Closed-walk bounds for the Γ-matrix Kitaev model on a bond-depleted simple cubic lattice, K = (2, 3, 2, 3)

Spins 3/2, each with five anticommuting Hermitian matrices Γ that square to 1, sit on an infinite simple cubic lattice with 1/4 of its bonds removed. Its 3D cell has eight sites (A1 to A4, B1 to B4), and A4(0,1,1) is A4 shifted by (0,1,1) cells. Each cell's 18 bonds form four symmetry classes:
class 1, K₁ = 2: A1–A2, A3–A4(0,1,1) (making dimers)
class 2, K₂ = 3: A1–A3, A1–A3(−1,0,0), A2–A4, A2–A4(−1,0,0) (making chains)
class 3, K₃ = 2: B1–B2, B1–B2(1,0,0), B3–B4, B3–B4(1,0,0) (making chains)
class 4, K₄ = 3: A1–B2, A1–B4, A2–B1, A2–B3, A3–B1(0,1,0), A3–B3(0,0,1), A4–B2(1,0,−1), A4–B4(1,−1,0) (making chains)
A site uses a different Γ for each of its bonds in H = Σ K ΓᵢΓⱼ. Bound the ground-state energy per site, e, without assuming a flux sector.

Bounds are rounded outwards (lower ones down, upper ones up), and any percentage after “over” down. Gaps come from the printed bounds.

Kitaev's mapping turns H into free Majorana fermions with conserved bond signs uᵢⱼ = −uⱼᵢ = ±1. For the best signs, e = −⟨|ε|⟩/2, averaged over the eigenvalues ε of Mᵢⱼ = iKuᵢⱼ. Row sums show |ε| ≤ 14. The moments μₙ = ⟨εⁿ⟩ count closed walks, and odd loops cancel against their reverses. Let w₁, w₂, w₃, w₄, w₅, w₆, w₇ be the mean product of iu around these loops, from −1 (π flux) to 1:
w₁: A1–A2–B1–B2, four squares a cell
w₂: A1–A3–B1(0,1,0)–A2(0,1,0)–A4(−1,1,0)–B4, four hexagons a cell
w₃: A1–A2–B1–B2(1,0,0)–A1(1,0,0)–A3, eight hexagons a cell
w₄: A1–A3–A1(1,0,0)–B2(1,0,0)–B1–B2, eight hexagons a cell
w₅: A1–A2–A4–A2(1,0,0)–A1(1,0,0)–A3, two hexagons a cell
w₆: A1–B2–B1(−1,0,0)–A2(−1,0,0)–B3(−1,0,0)–B4, two hexagons a cell
w₇: A1–B2–B1–A2–B3–B4, two hexagons a cell
With ΣK² = 40 at A1 and 26 at B1,
  μ₂ = 33
  μ₄ = 2009 + 144w₁
  μ₆ = 147282 + 22896w₁ + 4374w₂ + 3888w₃ + 3888w₄ + 972w₅ + 972w₆ + 972w₇
  μ₈ = 11827033 + 2866464w₁ + 921456w₂ + 870912w₃ + 798336w₄ + 254016w₅ + 181440w₆ + 186624w₇ + 565704v
where −1 ≤ v ≤ 1 averages the 108 further loops a cell that 8 steps can trace.

Cauchy–Schwarz gives e ≥ −√μ₂/2 ≥ −2.8723. An even polynomial that touches t = |ε| from above at 4 and 9 uses more:
  265680 + 26365t² − 230t⁴ + t⁶ − 158184t = (t − 4)²(t − 9)²(205 + 26t + t²) ≥ 0.
Averaging gives 158184⟨|ε|⟩ ≤ 820937 − 10224w₁ + 4374w₂ + 3888w₃ + 3888w₄ + 972w₅ + 972w₆ + 972w₇, which is at most 846227, at w₁ = −1, w₂ = 1, w₃ = 1, w₄ = 1, w₅ = 1, w₆ = 1 and w₇ = 1. So e ≥ −846227/316368 > −2.6749.

For a trial sector, take u = 1 along each bond as listed, but −1 on A1–A3(−1,0,0), A2–A4, B1–B2(1,0,0), B3–B4(1,0,0), A1–B4, A2–B3, A1(0,0,1)–A3(−1,0,1), A2(0,0,1)–A4(−1,0,1), B1(0,0,1)–B2(1,0,1) and B3(0,0,1)–B4(1,0,1), repeated by (1,0,0), (0,1,2) and (0,1,0). Then w₁ = −1, w₂ = 1, w₃ = −1, w₄ = 1, w₅ = 1, w₆ = 1 and w₇ = 1, and this sector has μ₄ = 1865 and μ₆ = 131676. Hölder's inequality gives e ≤ −√(μ₂³/μ₄)/2 ≤ −2.1948, and polynomials under |ε| of degree 8 and 32 give −2.4490 and −2.5778. An uncertified band sum is −2.5848.

Any even polynomial above |ε| on [0, 14] bounds e from below once every loop is given its worst flux. A linear program picks one of each degree, and Sturm's theorem checks it. The last two columns describe the uncertified optimum, and like the gap they use the loop relations.
degree | loop types | e ≥ | with loop relations | relative gap to −2.5778 | touches at t | w₁, w₂, w₃, w₄
2 | 0 | −2.8723 | −2.8723 | 11% | 5.7 | –
4 | 1 | −2.7803 | −2.7803 | 7.9% | 5.3, 14.0 | −1
6 | 7 | −2.6742 | −2.6489 | 2.8% | 3.8, 8.7 | −1, 1, −1, 1
8 | 24 | −2.6702 | −2.6379 | 2.3% | 3.7, 8.4, 14.0 | −1, 1, −1, 1
10 | 141 | −2.6694 | −2.6095 | 1.2% | 2.9, 6.6, 9.5 | −1, 1, −1, 1
Loops of types 1 and 3 merge into one of type 4, whose sign is their product. That relation requires −w₁ + w₃ + w₄ ≤ 1. Without the relations, the optimum at degree 6 has w₁ = −1, w₃ = 1 and w₄ = 1, which makes the left side 3.

The best lower bound is the table's entry for degree 10 with loop relations, from a separate polynomial that isn't printed. So −2.6095 ≤ e ≤ −2.5778. At degree 10 with the loop relations, w₁ ≥ 0.22 would force e ≥ −2.5776, so over 39% of those squares have π flux; and w₂ ≤ −0.65 would force e ≥ −2.5777, so over 17% of those hexagons have zero flux. The 0.0317 between the bounds is too wide for this energy argument to fix the sign of w₁, w₂ or w₃. Only w₁, w₂ and w₃ were tested in this way.